An exciton in a dielectric quantum well

Both carriers lie in the midplane of a slab of width L = 0.5, with 4 times its surroundings' permittivity, so v = 1/r + 2Σ 0.6ⁿ/√(r² + 0.25n²) over n ≥ 1. In excitonic units the relative motion in the continuum plane has H = −½∇² + V, with V = −v. Enclose E, the second level with angular momentum m = 0.

Bounds are rounded outwards (lower ones down, upper ones up), and coefficients so as to lower each tangent and raise the parabola. Gaps and percentages come from the printed numbers.

Near 0, v ≈ 1/r + 3.665, and far out v ≈ 4/r − 3.75/r³. Since V ≥ −4/r, the Coulomb level with one node, n = 3/2, gives E ≥ −4²/(2·1.5²) = −32/9. V is convex in 1/r, so it lies above its tangent at r = 1, −0.836 − 2.224/r. Hence E ≥ −0.836 − 2.224²/(2·1.5²) ≥ −1.936. V is concave in r², so it lies below the parabola −1.973 + 0.08309r² that touches at r = 2.7. Its frequency is ω = √0.16618, so E ≤ −1.973 + 3ω ≤ −0.75.

Some values, each from the unrounded v:
r | r·v | V | tangent | parabola
0.05 | 1.18 | −23.7 | −45.3 | −1.97
0.2 | 1.70 | −8.48 | −12.0 | −1.97
0.5 | 2.43 | −4.87 | −5.28 | −1.95
0.9 | 2.97 | −3.30 | −3.31 | −1.91
1 | 3.06 | −3.06 | −3.06 | −1.89
2 | 3.55 | −1.77 | −1.95 | −1.64
3 | 3.74 | −1.25 | −1.58 | −1.23
5 | 3.88 | −0.776 | −1.28 | 0.104
9 | 3.96 | −0.440 | −1.08 | 4.76

Temple's E ≥ ⟨H⟩ − variance/(ρ − ⟨H⟩) needs a floor ρ under all but two levels of m = 0. The tangent at r = 2.1, with n = 5/2, gives −0.255 − 3.039²/(2·2.5²) ≥ −0.994. That is used as ρ.

Lehmann's and Ritz's bounds from (1 + (α − 2)r)exp(−αr), with a geometric sequence of α chosen afresh in each row. The moments (uncertified) are Ritz's, and the variance is that of the mixture with the highest Temple bound. Gaps are relative to the binding at the best upper bound.
functions | first α | ratio | ⟨r⟩ | ⟨v⟩ | variance | lower | upper | gap/binding | seconds, given the α
2 | 1.7 | 1.3 | 1.87 | 2.41 | 0.0019 | −1.4979 | −1.4940 | 0.0026 | 0.1
3 | 1.7 | 1.2 | 1.83 | 2.47 | 0.0010 | −1.4967 | −1.4947 | 0.0013 | 0.04
4 | 1 | 1.3 | 1.83 | 2.47 | 0.0020 | −1.4985 | −1.4947 | 0.0025 | 0.05
6 | 1 | 1.3 | 1.83 | 2.47 | 1.9e-5 | −1.494865 | −1.494828 | 2.5e-5 | 0.06
9 | 1 | 1.3 | 1.83 | 2.47 | 1.2e-8 | −1.494829600 | −1.494829575 | 1.7e-8 | 0.09

So −1.494829600 ≤ E ≤ −1.494829575. Half of the variance comes from r < 0.78 with two functions, and from r < 0.74 with 9. Relative to the binding energy, the earlier lower bounds fall short of the best upper one by 138% (Coulomb) and 30% (tangent).

Some low levels:
m, level | tangent | parabola | lower | upper
0, 1 | −5.42 | −2.946 | −4.9987 | −4.9986
1, 1 | −1.936 | −1.356 | −1.7730 | −1.7729
0, 2 | −1.936 | −0.75 | −1.4949 | −1.4948
2, 1 | −0.994 | −0.75 | −0.9476 | −0.9475
1, 2 | −0.994 | −0.461 | −0.8381 | −0.8380
0, 3 | −0.994 | −0.306 | −0.7378 | −0.7377
So 2p lies at least 0.278 below 2s, with which 1/r makes it degenerate. The first two s levels' upper bounds give binding energies in the ratio 3.3, against 9 for 1/r.